The first gap of the optical superlattice 0.8 cos 2x − cos 4x

An atom on the infinite line has H = −d²/dx² + V with V = 0.8 cos 2x − cos 4x, of period π, in recoil units. Bound the gap between bands 1 and 2.

Bounds are rounded outwards (lower ones down, upper ones up). Percentages, and bounds on the gap for this V, come from the printed numbers.

V is even, so by Floquet theory gap n lies between the levels aₙ and bₙ that grow out of cos nx and sin nx. Here they are a₁ and b₁, of antiperiod π. Adding the amplitudes gives V ≥ v = −1.8.

a₁ is the lowest level among cos x, cos 3x, cos 5x, …, where
V cos x = 0.4 cos x − 0.1 cos 3x − 0.5 cos 5x
V cos 3x = −0.1 cos x + 0.4 cos 5x − 0.5 cos 7x
V cos 5x = −0.5 cos x + 0.4 cos 3x + 0.4 cos 7x − 0.5 cos 9x
Twice the mean of f(H − E)g, for f and g up to cos 5x, is the matrix

  [1.4 − E, −0.1, −0.5]
  [−0.1, 9 − E, 0.4]
  [−0.5, 0.4, 25 − E]

At E = 1.3884 its pivots in Gaussian elimination (exact in sign) are 0.0116, 6.75 and −0.206. As one is negative, min–max gives a₁ < 1.3884. On the omitted waves H − E ≥ q² + v − E, where q ≥ 7 is the wave number. So the Schur complement is at least the matrix minus Σ uuᵀ/(q² + v − E), with u each wave's column of couplings. For the lower bound take E = 1.3883:

omitted | u | denominator
cos 7x | (0, −0.5, 0.4) | 49 − 1.8 − 1.3883 = 45.8117
cos 9x | (0, 0, −0.5) | 81 − 1.8 − 1.3883 = 77.8117

The entries that change are
(2, 2): 7.6117 − 0.25/45.8117 ≈ 7.60624
(2, 3): 0.4 + 0.2/45.8117 ≈ 0.40437
(3, 3): 23.6117 − 0.16/45.8117 − 0.25/77.8117 ≈ 23.60499

The pivots become 0.0117, 6.75 and 0.0202. As none is negative, a₁ ≥ 1.3883.

b₁ is the lowest level among sin x, sin 3x, sin 5x, …, where
V sin x = −0.4 sin x + 0.9 sin 3x − 0.5 sin 5x
V sin 3x = 0.9 sin x + 0.4 sin 5x − 0.5 sin 7x
V sin 5x = −0.5 sin x + 0.4 sin 3x + 0.4 sin 7x − 0.5 sin 9x
Up to sin 5x the matrix is

  [0.6 − E, 0.9, −0.5]
  [0.9, 9 − E, 0.4]
  [−0.5, 0.4, 25 − E]

At E = 0.4928 its pivots are 0.107, 0.951 and −0.0481. As one is negative, b₁ < 0.4928. For the lower bound take E = 0.4926:

omitted | u | denominator
sin 7x | (0, −0.5, 0.4) | 49 − 1.8 − 0.4926 = 46.7074
sin 9x | (0, 0, −0.5) | 81 − 1.8 − 0.4926 = 78.7074

The entries that change are
(2, 2): 8.5074 − 0.25/46.7074 ≈ 8.50205
(2, 3): 0.4 + 0.2/46.7074 ≈ 0.40428
(3, 3): 24.5074 − 0.16/46.7074 − 0.25/78.7074 ≈ 24.50080

The pivots become 0.107, 0.960 and 0.190. As none is negative, b₁ ≥ 0.4926.

So 0.8955 ≤ a₁ − b₁ ≤ 0.8958. With other numbers of waves in each sector:

waves | b₁ | a₁ | uncertainty/gap | time
1 | [0.46, 0.61] | [1.386, 1.401] | 18% | 2 ms
2 | [0.491, 0.505] | [1.387, 1.399] | 2.9% | 2 ms
3 | [0.492693, 0.492777] | [1.3883088, 1.3883105] | 0.0096% | 2 ms
4 | [0.4926959, 0.4926977] | [1.3883088, 1.3883103] | 0.00037% | 2 ms

The gap therefore lies in [0.8956111, 0.8956144].

A band's Wannier function is centred on x = 0 if its two edges have the same parity, and on π/2 otherwise (Kohn, Zak). Certified with up to 24 waves, and rounded outwards:

band | bottom | top | centre
1 | a₀ ≥ −0.126 | b₁ ≤ 0.493 | π/2
2 | a₁ ≥ 1.388 | a₂ ≤ 3.575 | 0
3 | b₂ ≥ 4.477 | a₃ ≤ 8.985 | π/2

Changing one amplitude:

amplitude of cos 4x | a₁ − b₁
1 | [0.697, 0.698]
0 | [0.798, 0.799]
−0.5 | [0.847, 0.848]
−1 | [0.895, 0.896]
−2 | [0.986, 0.987]
−3 | [1.06, 1.07]